Rydberg blockade on a king's graph with vacancies (11 atoms), at detuning Δ = 0

11 atoms sit on a square grid of spacing 1 (dots are empty):
  1  2  .  3
  4  .  5  6
  .  7  8  .
  9 10 11  .
A radius of 1.6 blockades 19 pairs: 1–2, 1–4, 2–4, 2–5, 3–5, 3–6, 4–7, 5–6, 5–7, 5–8, 6–8, 7–8, 7–9, 7–10, 7–11, 8–10, 8–11, 9–10, 10–11. No such pair may be doubly excited. In units of half the Rabi frequency, H = −Σ σˣᵢ − Δk on the allowed configurations, where k counts excited atoms and Δ = 0. Bound the lowest energy E₀.

Bounds, including those on Hψ/ψ, ⟨k⟩ and the cliques' levels, are rounded outwards (lower ones down, upper ones up). Widths come from the printed bounds.

Keeping the blockade only inside the cliques {1,2,4}, {3,5,6}, {7,8,10,11}, {9} enlarges the space, which can only lower the energy. Each clique is then a superatom whose drive grows as √size, with lowest level −√4 = −2, −√3 > −1.733 and −√1 = −1, so E₀ ≥ −2 − 2×1.733 − 1 = −6.466.

Off-diagonal elements are ≤ 0, so E₀ ≥ min Hψ/ψ for any ψ > 0 (Barta). The N(k) configurations with k excitations leave at most F(k) atoms free to be excited. Take ψ = 0.6ᵏ. Then Hψ/ψ (last column) is lowest for an excited set that leaves the most free:
k | N | such a set | its free atoms | F | −k/0.6 − 0.6F ≥
0 | 1 | {} | {1…11} | 11 | −6.6
1 | 11 | {1} | {3,5…11} | 8 | −6.47
2 | 36 | {9,11} | {1…6} | 6 | −6.94
3 | 41 | {1,9,11} | {3,5,6} | 3 | −6.8
4 | 11 | {1,3,8,9} | {} | 0 | −6.67
So this ψ gives E₀ ≥ −6.94. From above, ψ = 0.55ᵏ weights the rows by N×0.3025ᵏ ≈ 1, 3.33, 3.29, 1.13, 0.0921. The unrounded weights give ⟨k⟩ ≥ 1.547, so E₀ ≤ −(2/0.55)⟨k⟩ ≤ −5.62.

Now let ψ be any function of k. Barta gives E₀ ≥ −6.75 if every ratio r(k) = ψ(k+1)/ψ(k) has F(k)r(k) ≤ 6.75 − k/r(k−1). Rounding each down:
  r(0) = 6.75/11 → 0.6136
  r(1) = (6.75 − 1/0.6136)/8 → 0.64
  r(2) = (6.75 − 2/0.64)/6 → 0.6041
  r(3) = (6.75 − 3/0.6041)/3 → 0.5946
and finally 6.75 − 4/0.5946 ≈ 0.023 ≥ 0. This is a tridiagonal eigenproblem with squared off-diagonals (k+1)F(k) = 11, 16, 18, 12. Rayleigh's upper bound replaces F(k) by its mean (k+1)N(k+1)/N(k), giving 11, 2²×36/11 ≈ 13.1, 3²×41/36 ≈ 10.3, 4²×11/41 ≈ 4.29.

Or each excited atom brings its own factor:
atoms | neighbours | factor | true occupation ≈
1 | 1: {2,4} | 0.58 | 0.19
3 | 3: {5,6} | 0.59 | 0.25
9 | 9: {7,10} | 0.86 | 0.37
2 | 2: {1,4,5} | 0.58 | 0.13
4 | 4: {1,2,7} | 0.58 | 0.16
6 | 6: {3,5,8} | 0.57 | 0.14
11 | 11: {7,8,10} | 0.62 | 0.27
10 | 10: {7,8,9,11} | 0.36 | 0.06
5 | 5: {2,3,6,7,8} | 0.57 | 0.08
8 | 8: {5,6,7,10,11} | 0.59 | 0.10
7 | 7: {4,5,8,9,10,11} | 0.36 | 0.03
Of the 100 configurations, none is worse than the first of these three:
  {3,8,9} excited, {1,2,4} free: −2/0.59 − 1/0.86 − 3×0.58 ≥ −6.293
  {3,4,8,9} excited, none free: −2/0.59 − 1/0.58 − 1/0.86 ≥ −6.277
  {2,3,8,9} excited, none free: −1/0.58 − 2/0.59 − 1/0.86 ≥ −6.277
So E₀ ≥ −6.293, against −6.94 with one factor.

Barta's and Rayleigh's bounds, each optimized separately, with parameters counted after symmetry and widths relative to the 5.8032 that driving provably gains:
  ψ(k), from the two tridiagonal eigenvalues (4 parameters): [−6.7481, −5.6432], 19%
  a factor per excited atom (11 parameters): [−6.2614, −5.7889], 8.1%
  × a function of k (14 parameters): [−6.1561, −5.7921], 6.3%
  × a factor per free atom (21 parameters): [−5.8634, −5.8027], 1.0%
  × pair factors at distance 2 in the blockade graph (37 parameters): [−5.8342, −5.8030], 0.54%
  eigenvector (all 100 configurations): [−5.8033, −5.8032]

Elsewhere ψ(k) gives [−2.39, −2.25] at Δ = −4, [−11.96, −10.23] at Δ = 2 and [−80.60, −80.21] at Δ = 20. For large Δ the ends approach −4Δ − 12/Δ and −4Δ − 4.29/Δ.